Temple's bound as a function of the coupling for a perturbed oscillator on the line

(a) A particle on the line has H = −d²/dx² + V with V = x² + gP and P = x⁴ + x³ − 2x (ħ²/2m = 1). E₀ is its lowest energy. Enclose E₀ by explicit functions of a small g ≥ 0.
(b) As in (a), with P = x⁴ + 2x³ − 2x.

Bounds are rounded outwards (lower ones down, upper ones up). Percentage gaps come from the rounded numbers as printed.

(a) At g = 0, φ = e^(−x²/2) has energy 1 and the next level is 3. As
  P + 1 = x⁴ + x³ − 2x + 1 = (x − 1/2)²(x + 1)² + (3/4)(x − 1)² ≥ 0
the next level stays at or above 3 − g. Averaging over the normalized φ², x is Gaussian with mean 0 and variance 1/2, so ⟨x⟩ = 0, ⟨x²⟩ = 1/2, ⟨x³⟩ = 0, ⟨x⁴⟩ = 3/4, ⟨x⁵⟩ = 0, ⟨x⁶⟩ = 15/8, ⟨x⁷⟩ = 0, ⟨x⁸⟩ = 105/16, ⟨x⁹⟩ = 0, ⟨x¹⁰⟩ = 945/32, ⟨x¹¹⟩ = 0, ⟨x¹²⟩ = 10395/64, ⟨x¹³⟩ = 0, ⟨x¹⁴⟩ = 135135/128, ⟨x¹⁵⟩ = 0 and ⟨x¹⁶⟩ = 2027025/256. Then
  ⟨P⟩ = ⟨x⁴ + x³ − 2x⟩ = 3/4
  ⟨P²⟩ = ⟨x⁸ + 2x⁷ + x⁶ − 4x⁵ − 4x⁴ + 4x²⟩ = 105/16 + 15/8 − 3 + 2 = 119/16
so for g < 8/7, Temple's inequality puts E₀ between η = 1 + 3g/4 and η − (55/8)g²/(2 − 7g/4).

The state ψ = (1 + gh)φ with h = −x⁴/8 − x³/6 − 3x²/8 + x/2 + 9/32 has ⟨h⟩ = 0 and cancels the first order, leaving (H − η)ψ = g²Rφ with R = (P − 3/4)h = −x⁸/8 − 7x⁷/24 − 13x⁶/24 + 3x⁵/8 + 29x⁴/24 + 37x³/32 − 23x²/32 − 15x/16 − 27/128. Here
  ⟨h²⟩ = ⟨x⁸/64 + x⁷/24 + 35x⁶/288 − 37x⁴/384 − 15x³/32 + 5x²/128 + 9x/32 + 81/1024⟩ = 105/1024 + 175/768 − 37/512 + 5/256 + 81/1024 = 137/384
  ⟨R⟩ = ⟨−x⁸/8 − 7x⁷/24 − 13x⁶/24 + 3x⁵/8 + 29x⁴/24 + 37x³/32 − 23x²/32 − 15x/16 − 27/128⟩ = −105/128 − 65/64 + 29/32 − 23/64 − 27/128 = −3/2
  ⟨hR⟩ = ⟨x¹²/64 + 11x¹¹/192 + 47x¹⁰/288 + 13x⁹/144 − 49x⁸/256 − 967x⁷/1152 − 25x⁶/48 + 197x⁵/384 + 1403x⁴/1024 + 361x³/1024 − 303x²/512 − 189x/512 − 243/4096⟩ = 10395/4096 + 4935/1024 − 5145/4096 − 125/128 + 4209/4096 − 303/1024 − 243/4096 = 371/64
  ⟨R²⟩ = ⟨x¹⁶/64 + 7x¹⁵/96 + 127x¹⁴/576 + 2x¹³/9 − 131x¹²/576 − 1613x¹¹/1152 − 479x¹⁰/288 + 59x⁹/192 + 17075x⁸/4608 + 5213x⁷/1536 − 2687x⁶/3072 − 523x⁵/128 − 2213x⁴/1024 + 1761x³/2048 + 2421x²/2048 + 405x/1024 + 729/16384⟩ = 2027025/16384 + 1906905/8192 − 151305/4096 − 50295/1024 + 597625/24576 − 13435/8192 − 6639/4096 + 2421/4096 + 729/16384 = 897431/3072
So the squared norm is N = 1 + 137g²/384, and the form of H − η is q = 371g³/64 − 3g²/2. With Δ = 2 − 7g/4, Temple's inequality reads (Δq − g⁴⟨R²⟩)/(ΔN − q) ≤ E₀ − η ≤ q/N while ΔN > q, that is
  (−3g² + 455g³/32 − 928595g⁴/3072)/(2 − 7g/4 + 425g²/192 − 9863g³/1536) ≤ E₀ − η ≤ (371g³/64 − 3g²/2)/(1 + 137g²/384)
Both sides start with the second-order term −3g²/2.

At three couplings, the last bounds on E₀ and their gap as a share of the second-order term are
g | lower | upper | numerical (uncertified) | size of that term | gap
1/51 | 1.0141511 | 1.0141730 | 1.0141679 | 0.000577 | 3.8%
1/20 | 1.03352 | 1.03448 | 1.03430 | 0.00375 | 26%
1/10 | 1.0500 | 1.0659 | 1.0636 | 0.0150 | 106%

(b) At g = 0, φ = e^(−x²/2) has energy 1 and the next level is 3. As
  P + 11/16 = x⁴ + 2x³ − 2x + 11/16 = (x − 1/2)²[(x + 3/2)² + 1/2] ≥ 0
the next level stays at or above 3 − 11g/16. Averaging over the normalized φ², x is Gaussian with mean 0 and variance 1/2, so ⟨x⟩ = 0, ⟨x²⟩ = 1/2, ⟨x³⟩ = 0, ⟨x⁴⟩ = 3/4, ⟨x⁵⟩ = 0, ⟨x⁶⟩ = 15/8, ⟨x⁷⟩ = 0, ⟨x⁸⟩ = 105/16, ⟨x⁹⟩ = 0, ⟨x¹⁰⟩ = 945/32, ⟨x¹¹⟩ = 0, ⟨x¹²⟩ = 10395/64, ⟨x¹³⟩ = 0, ⟨x¹⁴⟩ = 135135/128, ⟨x¹⁵⟩ = 0 and ⟨x¹⁶⟩ = 2027025/256. Then
  ⟨P⟩ = ⟨x⁴ + 2x³ − 2x⟩ = 3/4
  ⟨P²⟩ = ⟨x⁸ + 4x⁷ + 4x⁶ − 4x⁵ − 8x⁴ + 4x²⟩ = 105/16 + 15/2 − 6 + 2 = 161/16
so for g < 32/23, Temple's inequality puts E₀ between η = 1 + 3g/4 and η − (19/2)g²/(2 − 23g/16).

The state ψ = (1 + gh)φ with h = −x⁴/8 − x³/3 − 3x²/8 + 9/32 has ⟨h⟩ = 0 and cancels the first order, leaving (H − η)ψ = g²Rφ with R = (P − 3/4)h = −x⁸/8 − 7x⁷/12 − 25x⁶/24 − x⁵/2 + 25x⁴/24 + 25x³/16 + 9x²/32 − 9x/16 − 27/128. Here
  ⟨h²⟩ = ⟨x⁸/64 + x⁷/12 + 59x⁶/288 + x⁵/4 + 9x⁴/128 − 3x³/16 − 27x²/128 + 81/1024⟩ = 105/1024 + 295/768 + 27/512 − 27/256 + 81/1024 = 197/384
  ⟨R⟩ = ⟨−x⁸/8 − 7x⁷/12 − 25x⁶/24 − x⁵/2 + 25x⁴/24 + 25x³/16 + 9x²/32 − 9x/16 − 27/128⟩ = −105/128 − 125/64 + 25/32 + 9/64 − 27/128 = −33/16
  ⟨hR⟩ = ⟨x¹²/64 + 11x¹¹/96 + 107x¹⁰/288 + 181x⁹/288 + 301x⁸/768 − 299x⁷/576 − 119x⁶/96 − 3x⁵/4 + 411x⁴/1024 + 369x³/512 + 81x²/512 − 81x/512 − 243/4096⟩ = 10395/4096 + 11235/1024 + 10535/4096 − 595/256 + 1233/4096 + 81/1024 − 243/4096 = 901/64
  ⟨R²⟩ = ⟨x¹⁶/64 + 7x¹⁵/48 + 173x¹⁴/288 + 193x¹³/144 + 811x¹²/576 − 325x¹¹/576 − 4393x¹⁰/1152 − 287x⁹/64 − 1633x⁸/4608 + 3373x⁷/768 + 2063x⁶/512 − 21x⁵/256 − 2169x⁴/1024 − 999x³/1024 + 405x²/2048 + 243x/1024 + 729/16384⟩ = 2027025/16384 + 2597595/4096 + 936705/4096 − 461265/4096 − 57155/24576 + 30945/4096 − 6507/4096 + 405/4096 + 729/16384 = 674117/768
So the squared norm is N = 1 + 197g²/384, and the form of H − η is q = 901g³/64 − 33g²/16. With Δ = 2 − 23g/16, Temple's inequality reads (Δq − g⁴⟨R²⟩)/(ΔN − q) ≤ E₀ − η ≤ q/N while ΔN > q, that is
  (−33g²/8 + 7967g³/256 − 2758637g⁴/3072)/(2 − 23g/16 + 593g²/192 − 91027g³/6144) ≤ E₀ − η ≤ (901g³/64 − 33g²/16)/(1 + 197g²/384)
Both sides start with the second-order term −33g²/16.

At three couplings, the last bounds on E₀ and their gap as a share of the second-order term are
g | lower | upper | numerical (uncertified) | size of that term | gap
1/75 | 1.0096527 | 1.0096668 | 1.0096631 | 0.000367 | 3.8%
1/30 | 1.02267 | 1.02324 | 1.02311 | 0.00229 | 25%
1/15 | 1.0359 | 1.0451 | 1.0435 | 0.00917 | 100%